A one-dimensional cluster A₂B with contact forces

The real line holds two bosons A of mass 9 and one particle B of mass 4. H = Σpᵢ²/2mᵢ + Σgᵢⱼδ(xᵢ − xⱼ) over three pairs (ħ = 1), where g(AA) = −1 and g(AB) = −2. Is A₂B stable, and where is the bottom E of its spectrum?

Decimal bounds, including those on the margin of stability, are rounded outwards (lower ones down, upper ones up). Percentages come from the printed bounds.

A pair of reduced mass μ has the cusp exp(−κ|x|), with κ = −μg: κ(AA) = 1 × 9/2 = 9/2 and κ(AB) = 2 × 36/13 = 72/13. So A₂ is bound at −½ × 9/2 × 1 = −9/4 and AB is bound at −½ × 72/13 × 2 = −72/13.

Hall–Post: the internal kinetic energy is the sum of the pairs' relative ones with weights (mᵢ + mⱼ)/22, and each weight divides that pair's energy. That gives E ≥ −(9/4)/(9/11) − 2 × (72/13)/(13/22) = −14531/676 ≥ −21.4956.

Barta: E is at least the least Hψ/ψ of any positive ψ. The product ψ of the three cusps cancels every δ, and decays in each gap at the rate a = Σκ of the pairs spanning it. With vᵢ = −∂ᵢ ln ψ/mᵢ, the two orderings up to reflection have
ordering | a | v | Hψ/ψ = −Σ½mv² | probability
AAB | 261/26, 144/13 | −29/26, −3/26, 36/13 | −7569/1352 − 81/1352 − 2592/169 = −14193/676 | 29/45
ABA | 261/26, 261/26 | −29/26, 0, 29/26 | −7569/1352 − 7569/1352 = −7569/676 | 16/45
The least value, in AAB, proves E ≥ −14193/676 ≥ −20.9956. The probabilities go as 1/Πa, halved for ABA with no separate mirror image, and averaging gives E ≤ −4553/260 ≤ −17.5115.

The v need not be a gradient. Squaring ∂ᵢ + mᵢvᵢ proves E ≥ −max Σ½mv² whenever the separation speeds of two neighbours, before and after their exchange, add up to at least −2g: 2 for AA and 4 for AB. The optimum rounds to this, with v reversed and negated in mirror images.
ordering | v | Σ½mv²
AAB | −1.06, −0.06, 2.53 | 17.8742
ABA | −1.41, 0, 1.41 | 17.8929
In AAB, for instance, AA has 2 × 1 = 2 and AB has 2.59 + 1.41 = 4 with ABA. Hence E ≥ −17.8929.

For an upper bound, let the rate in a gap depend freely on the two groups that it separates: a = 10.7 for A–AB and 10.4 for B–A₂.
ordering | probability | v | Σ½mv² | contacts Σga
AAB | 0.6730 | −107/90, 1/30, 2.6 | 19.89 | −10.7 − 20.8 = −31.5
ABA | 0.3270 | −107/90, 0, 107/90 | 12.72 | −21.4 − 21.4 = −42.8
The unrounded entries give E ≤ −17.6531, and sums of 3, 8 and 24 such functions, with identical particles told apart and then symmetrized, give −17.7013, −17.7217 and −17.7241 (0.75 s).

Against E ≤ −17.7241, relative gaps are 21% for Hall–Post, 18% for Barta and 0.88% for the unrounded v, whose bound is −17.8796 (7 ms). Uncertified, the optimum's multipliers (and the trial state) give probability 0.715 (0.686) to AAB and 0.285 (0.314) to ABA, while ⟨δ⟩ is 6.83 (7.10) for AA and 7.23 (7.09) for AB.

Thresholds are −72/13 for A + AB and −9/4 for B + A₂. So A₂B is stable, by at least 12.1856 and at most 12.3412, against A + AB.